The order of 2 forms of CH₂Se, by two-sided energy bounds

A. H₂CSe is planar (yz), with C–Se in that order along the twofold axis z. It has C–H = 1.10 Å, C–Se = 1.75 Å and ∠HCSe = 122°. Its state is the lowest ¹A₁ in C₂v, from 10a₁² 4b₂² 11a₁² 4b₁² 5b₂².
B. H₂CSe is planar (yz), with C–Se in that order along the twofold axis z. It has C–H = 1.09 Å, C–Se = 1.84 Å and ∠HCSe = 120°. Its state is the lowest ³A₂ in C₂v, from 10a₁² 4b₂² 11a₁² 4b₁² 5b₂¹ 5b₁¹.

At each geometry Ĥ is the Coulomb Hamiltonian of 10 electrons (32 more are frozen) in 9 orbitals: the highest occupied orbitals of restricted Hartree–Fock in cc-pVTZ, and the virtual combinations that complete the STO-3G space by largest overlap. Its rounded integrals define a finite-basis problem, not the continuum one. Bound the energy differences, in mEh, from k Lanczos steps on each Hartree–Fock (HF) determinant. Bounds are rounded outwards. Widths are taken from the printed bounds; other table entries, intermediate steps and diagnostics use unrounded values.

As exceptions, Ritz differences, bounds on differences and percentages based on them come from bounds that are already rounded. The percentage after “at least” is rounded down.

Count each spectrum from its own HF energy (−2438.889 Eh for A), so that the first Lanczos element is a₁ = 0. Later diagonal elements are a_k, and off-diagonal ones b_k. β is the second level rounded down, proved by an untimed Cholesky factorization of the whole matrix with its lowest state lifted. Percentages are the largest uncertified weights of excitations.
form | HF energy | states | second level | β | largest part of b₁² | b₁ | a₂ | b₂
A | 0 | 1408 | 82% 4b₁ → 5b₁ | 216 | 17% 11a₁ 4b₁ → 5b₁ 12a₁ | 339.44 | 1634.88 | 698.53
B | 26.19161 | 1892 | 83% 4b₁ → 5b₁ | 156 | 17% 4b₂² → 6b₂² | 274.05 | 1711.43 | 556.49

The lowest Ritz value U is an upper bound, and Temple's U − σ²/(β − U) a lower one. Lehmann's, the best from the same moments, is the lowest level after adding the diagonal element that makes β an eigenvalue. Take k = 2. For A, U = 1634.88/2 − √(1634.88²/4 + 339.44²) ≈ −67.67, with the residual σ = 698.53×67.67/√(339.44² + 67.67²) = 136.57, so Temple gives −67.67 − 136.57²/283.67 ≈ −133.5. Lehmann's extra element is 216 + 698.53²/(1634.88 − 216 + 339.44²/216) = 465.9, which gives −123.8. For B, U = 1711.43/2 − √(1711.43²/4 + 274.05²) ≈ −42.81, with the residual σ = 556.49×42.81/√(274.05² + 42.81²) = 85.89, so Temple gives −42.81 − 85.89²/198.81 ≈ −80.0. Lehmann's extra element is 156 + 556.49²/(1711.43 − 156 + 274.05²/156) = 308.0, which gives −76.5.

To enclose the difference between B and A (uncertified, 59.57), start from that of the HF energies, add a bound on the first one's correlation energy, and subtract the opposite bound on the second's. The correlation energies shown use Lehmann's bound:
k | ms | correlation, A | correlation, B | Ritz difference (no bound) | Temple | Lehmann | width/difference
1 | 5 | [−533.5, 0] | [−481.5, 0] | 26.2 | [−455.4, 559.7] | [−455.4, 559.7] | 17
2 | 11 | [−123.8, −67.6] | [−76.5, −42.8] | 51.0 | [13.7, 116.9] | [17.2, 107.2] | 1.5
3 | 16 | [−91.9, −76.1] | [−55.3, −46.2] | 56.09 | [43.1, 79.9] | [46.9, 71.9] | 0.42
4 | 22 | [−85.5, −79.2] | [−50.6, −47.4] | 57.99 | [52.8, 70.4] | [54.7, 64.3] | 0.16
6 | 32 | [−82.5, −81.1] | [−48.69, −48.07] | 59.22 | [57.62, 63.13] | [58.60, 60.63] | 0.034
8 | 42 | [−81.99, −81.65] | [−48.51, −48.32] | 59.52 | [58.60, 60.51] | [59.33, 59.87] | 0.0091
10 | 53 | [−81.871, −81.787] | [−48.478, −48.434] | 59.54 | [59.312, 59.825] | [59.500, 59.629] | 0.0022

Against the uncertified −81.85 and −48.47, the printed upper bounds at k = 4 are off by 2.65 and 1.07, which cancel to 1.58 in their difference. In the enclosure they add, along with Lehmann's 3.65 and 2.13, to 9.5 before its own rounding. The first row to prove that B lies above A is k = 2. Correlation within this space raises the difference by at least 127%.

form | largest weights (uncertified) | correlation, k = 10 | above A | kJ/mol | CCSD(T), kJ/mol
A | 93% RHF and 3.2% 4b₁² → 5b₁² | [−81.871, −81.787] | 0 | 0 | 0
B | 96% ROHF | [−48.478, −48.434] | [59.500, 59.629] | [156.21, 156.56] | 145.5

No other symmetry of the same spin in this space falls below these bounds. The last column, uncertified, correlates the valence electrons in all of cc-pVTZ. It puts B 7.0% below the middle of its interval, an effect of the small space that the bounds do not cover.